Ground-state bootstrap of four planar rotors with gear-like coupling

The angles φⱼ have period 2π, and nⱼ = −i ∂/∂φⱼ has no cut-off. H = n₁² + n₂² + n₃² + n₄² + V, with
  V = −2 cos(φ₁ + φ₃) − 2 cos(2φ₁ + φ₂) − 2 cos(2φ₁ + φ₄) − 2 cos(2φ₂ + φ₃).
Bound the ground energy E₀ on both sides.

Bounds are rounded outwards (lower ones down, upper ones up). Gaps and growth factors come from the printed numbers.

The ground state is invariant under (φ₁, φ₂, φ₃, φ₄) → (−φ₁, −φ₂, −φ₃, −φ₄). For an angle θ, write i[H, θ] = 2κm with [θ, m] = i, and V′ = i[m, V]. The stationarity of m sin tθ is the recursion 2κt⟨m cos tθ m⟩ = ⟨V′ sin tθ⟩ − ½κt³⟨cos tθ⟩. For instance, at t = 1:
  θ = 2φ₁ + φ₂: κ = 5, m = 0.4n₁ + 0.2n₂, V′ = 0.8 sin(φ₁ + φ₃) + 2 sin(2φ₁ + φ₂) + 1.6 sin(2φ₁ + φ₄) + 0.8 sin(2φ₂ + φ₃)
    ⟨m cos θ m⟩ = 0.1 + 0.08⟨cos(φ₂ − φ₄)⟩ − 0.25⟨cos(2φ₁ + φ₂)⟩ + 0.04⟨cos(φ₁ + φ₂ − φ₃)⟩ + 0.04⟨cos(2φ₁ − φ₂ − φ₃)⟩ − 0.04⟨cos(3φ₁ + φ₂ + φ₃)⟩ − 0.1⟨cos(4φ₁ + 2φ₂)⟩ − 0.08⟨cos(4φ₁ + φ₂ + φ₄)⟩ − 0.04⟨cos(2φ₁ + 3φ₂ + φ₃)⟩
  θ = 2φ₁ + φ₄: κ = 5, m = 0.4n₁ + 0.2n₄, V′ = 0.8 sin(φ₁ + φ₃) + 1.6 sin(2φ₁ + φ₂) + 2 sin(2φ₁ + φ₄)
    ⟨m cos θ m⟩ = 0.1 + 0.08⟨cos(φ₂ − φ₄)⟩ − 0.25⟨cos(2φ₁ + φ₄)⟩ + 0.04⟨cos(φ₁ − φ₃ + φ₄)⟩ − 0.04⟨cos(3φ₁ + φ₃ + φ₄)⟩ − 0.08⟨cos(4φ₁ + φ₂ + φ₄)⟩ − 0.1⟨cos(4φ₁ + 2φ₄)⟩

For a real periodic F, H is the local energy ε = (H exp F)/exp F plus a positive form in the operators ∂ⱼ − ∂ⱼF. Take
  F = 0.39 cos(φ₁ + φ₃) + 0.21 cos(2φ₁ + φ₂) + 0.24 cos(2φ₁ + φ₄) + 0.26 cos(2φ₂ + φ₃)
  ∂₁F = −0.39 sin(φ₁ + φ₃) − 0.42 sin(2φ₁ + φ₂) − 0.48 sin(2φ₁ + φ₄)
  ∂₂F = −0.21 sin(2φ₁ + φ₂) − 0.52 sin(2φ₂ + φ₃)
  ∂₃F = −0.39 sin(φ₁ + φ₃) − 0.26 sin(2φ₂ + φ₃)
  ∂₄F = −0.24 sin(2φ₁ + φ₄)
  ε = −0.57535 − 1.22 cos(φ₁ + φ₃) − 0.2016 cos(φ₂ − φ₄) − 0.95 cos(2φ₁ + φ₂) − 0.8 cos(2φ₁ + φ₄) − 0.1638 cos(φ₁ + φ₂ − φ₃) − 0.1872 cos(φ₁ − φ₃ + φ₄) − 0.1014 cos(φ₁ − 2φ₂) − 0.7 cos(2φ₂ + φ₃) + 0.1521 cos(2φ₁ + 2φ₃) − 0.1092 cos(2φ₁ − φ₂ − φ₃) + 0.1638 cos(3φ₁ + φ₂ + φ₃) + 0.1872 cos(3φ₁ + φ₃ + φ₄) + 0.1014 cos(φ₁ + 2φ₂ + 2φ₃) + 0.11025 cos(4φ₁ + 2φ₂) + 0.2016 cos(4φ₁ + φ₂ + φ₄) + 0.144 cos(4φ₁ + 2φ₄) + 0.1092 cos(2φ₁ + 3φ₂ + φ₃) + 0.169 cos(4φ₂ + 2φ₃)
A sum of squares proves ε ≥ −4, so E₀ ≥ −4.

At level L, an operator O combines products of up to L of V's exponentials, and of up to L − 1 with one nⱼ. Every state has ⟨O†O⟩ ≥ 0, and the ground state is stationary and has ⟨O†[H, O]⟩ ≥ 0 too. The least and greatest ⟨H⟩ that they allow bound E₀, by exactly checked semidefinite duals. The gap is from the lower bound to the best trial energy, relative to the energy gained from V, −E₀ ≈ 2.07.

L | operators | lower, from ⟨O†O⟩ alone | lower | upper | gap | seconds
1 | 13 | −3.08 | −2.63 | none | 0.27 | 0.08
2 | 77 | −2.21 | −2.128 | 9.65 | 0.026 | 31

Trial states give E₀ ≤ −1.50 (a product state) and E₀ ≤ −2.074 (all |nⱼ| ≤ 6). With constraints left out at level 2:

restriction | lower | distance from the best trial energy grows by
only multiples of one term's angle | −2.18 | ×2.0
⟨O†[H, O]⟩ ≥ 0 only at level 1, stationarity kept | −2.19 | ×2.1
no new operator uses φ₁ + φ₃ | −2.25 | ×3.3

The constraints bound other means too. The last two columns are uncertified.

mean of | certified at level 2, with ⟨H⟩ ≤ the trial energy | an optimum of ⟨O†O⟩ ≥ 0 at level 1 | product state
cos(2φ₁ + φ₂) | [0.38, 0.54] | 0.55 | 0.51
cos(φ₁ + φ₃) | [0.59, 0.71] | 0.69 | 0.69
cos(2φ₁ + φ₄) | [0.38, 0.53] | 0.55 | 0.41
cos(2φ₂ + φ₃) | [0.33, 0.47] | 0.50 | 0.39

The harmonic approximation min V + ½Σω, with min V ≈ −8 and ω ≈ 1.38, 2, 4.47, 6.49, gives −0.83, which is provably too high.